Band minimum with Rashba spin–orbit coupling and a Zeeman term, in a rectangular lattice with plane group p2mg

A spin-½ particle in the infinite plane has H = p² + 0.5 p₁σy − 0.5 p₂σx + 0.05 σz + V, where p₁ and p₂ are the components of −i∇ along ∇x and across it (on the side of ∇y), and

V = 0.8 C₁ − 0.6 C₂
C₁ = cos y
C₂ = sin x sin 2y

The coordinates are the phases bᵢ·r of the cell's reciprocal basis, so ∇² = ∂x² + 1.5∂y², with energies in units of ħ²b₁²/2m. Reciprocal vectors G = (h, j) have integer entries, and |G|² = h² + 1.5j². Bound its least energy E₁ over all Bloch vectors.

Bounds are rounded outwards (lower ones down, upper ones up), and squared distances are rounded up. Percentages come from the printed numbers.

Term by term V ≥ −(0.8×1 + 0.6×1) = −1.4, and subdividing the cell proves V ≥ v = −1.22. First bound E₀, the least energy of p² + V, whose eigenfunction is positive and so fully symmetric.

function | t = p² | mean square
f₁ = 1 | 0 | 1
f₂ = cos y | 1.5 | 1/2
f₃ = sin x sin y | 2.5 | 1/4
f₄ = cos 2y | 6 | 1/2
f₅ = sin x sin 2y | 7 | 1/4
f₆ = sin x sin 3y | 14.5 | 1/4

C₁f₁ = f₂
C₂f₁ = f₅
Vf₁ = 0.8 f₂ − 0.6 f₅
C₁f₂ = (1/2) f₁ + (1/2) f₄
C₂f₂ = (1/2) f₃ + (1/2) f₆
Vf₂ = 0.4 f₁ − 0.3 f₃ + 0.4 f₄ − 0.3 f₆

Orthogonal to f₁ and f₂, p² + V ≥ t + v ≥ 2.5 − 1.22 = 1.28. So E = −0.21 is a lower bound if the Schur complement of p² + V − E on f₁ and f₂ is nonnegative. Each other function lowers that by at most the product of its couplings over t + v − E, which leaves [[a, b], [b, c]], with
a = 0.21 − 0.09/5.99 ≥ 0.1949
c = 0.855 − 0.0225/1.49 − 0.08/4.99 − 0.0225/13.49 ≥ 0.8221
b = 0.4
As a > 0 and ac ≥ b², E₀ ≥ −0.21. From above, f₁ + u f₂ has energy (0.8 u + 0.75 u²)/(1 + 0.5 u²), and u = −0.47 gives E₀ ≤ −0.189. More functions give −0.20640 ≤ E₀ ≤ −0.20639.

Without V the least energy is min [p² − √(0.25 p² + 0.0025)] = −0.0725, so E₁ ≥ −1.2925. Multiplying the minimizing spinor plane wave by that eigenfunction gives E₁ ≤ E₀ − 0.0725 ≤ −0.2788. Completing squares, H = (p₁ + 0.25σy)² + (p₂ − 0.25σx)² − 0.125 + 0.05σz + V. A gauge field, even a matrix one, can't bring the kinetic energy below that of the spinor's modulus, so this diamagnetic inequality gives E₁ ≥ E₀ − 0.125 − 0.05 ≥ −0.3814. Or give a share s of p² to the spin terms and the rest to V, and add the two parts' least energies. These rows include the best of s = 0.1, 0.2, …, 0.9:

s | spin part ≥ | lattice part ≥ | E₁ ≥
0.2 | −0.3145 | −0.2476 | −0.5621
0.4 | −0.1603 | −0.3065 | −0.4668
0.6 | −0.1102 | −0.3962 | −0.5064

V's symmetries, with the spin turned to match and time reversed for each reflection, leave 1/4 of the zone, a quadrilateral with corners Γ = (0, 0), X = (1/2, 0), Y = (0, 1/2) and S = (1/2, 1/2). Keep 82 spinor waves, and use H ≥ p² − 0.5 |p| − 1.27 on the rest, with |p| ≥ |G| − max |k|, in a Schur complement at energy 0.7, to get a lower matrix. Cut the domain into cells, and let μ be the lower matrix's least eigenvalue at k, which is at most the lowest band there. For any point c, μ − |k − c|² is concave in k, so its least value at the corners bounds the whole cell. With rounded entries, eight triangles give E₁ ≥ −0.3182:

corners | μ there | c | squared distance to c | least difference
Γ, (0, 1/4), (1/8, 1/8) | −0.2817, −0.2834, −0.2955 | (0.02, 0.13) | 0.0258, 0.0220, 0.0111 | −0.3075
Γ, (1/4, 0), (1/8, 1/8) | −0.2817, −0.3014, −0.2955 | (0.16, 0.03) | 0.0270, 0.0095, 0.0148 | −0.3109
(0, 1/4), Y, (1/4, 1/4) | −0.2834, −0.2404, −0.2844 | (0.13, 0.32) | 0.0243, 0.0655, 0.0218 | −0.3077
(1/8, 1/8), (0, 1/4), (1/4, 1/4) | −0.2955, −0.2834, −0.2844 | (0.13, 0.2) | 0.0085, 0.0207, 0.0182 | −0.3041
(1/8, 1/8), (1/4, 0), (1/4, 1/4) | −0.2955, −0.3014, −0.2844 | (0.25, 0.1) | 0.0166, 0.0150, 0.0338 | −0.3182
(1/4, 0), X, (1/4, 1/4) | −0.3014, −0.2320, −0.2844 | (0.25, 0.1) | 0.0150, 0.0775, 0.0338 | −0.3182
(1/4, 1/4), Y, S | −0.2844, −0.2404, −0.1676 | (0.18, 0.35) | 0.0199, 0.0662, 0.1362 | −0.3066
(1/4, 1/4), X, S | −0.2844, −0.2320, −0.1676 | (0.39, 0.21) | 0.0220, 0.0783, 0.1383 | −0.3103

Ritz's value at about (0.223, 0), found by the bisection below, gives E₁ ≤ −0.301970. The slack is the distance to the best upper bound, as a share of E₀ − E₁ ≈ 0.0956. Now bisect the worst cell repeatedly, each half keeping its parent's bound if that is better. Here the corner values and distances aren't rounded.

method | E₁ ≥ | slack | time
diamagnetic | −0.3814 | 83% | –
sharing, s = 0.4 | −0.4668 | 172% | –
two triangles | −0.3874 | 89% | 15 ms
eight triangles | −0.3171 | 16% | 84 ms
30 triangles | −0.30241 | 0.46% | 0.3 s
120 triangles | −0.301989 | 0.020% | 1.4 s

So −0.301989 ≤ E₁ ≤ −0.301970. At Γ the band is at least −0.2817, so the minimum isn't there. The spin terms gain between 1.31 and 1.32 times what they do without V. At other couplings:

spin–orbit terms times | E₀ − E₁ | without V | a near-best k
0.5 | [0.0558, 0.0559] | 0.0500 | (0, 0)
1 | [0.0955, 0.0956] | 0.0725 | (0.22, 0)
1.5 | [0.1943, 0.1944] | 0.1451 | (0.34, 0.13)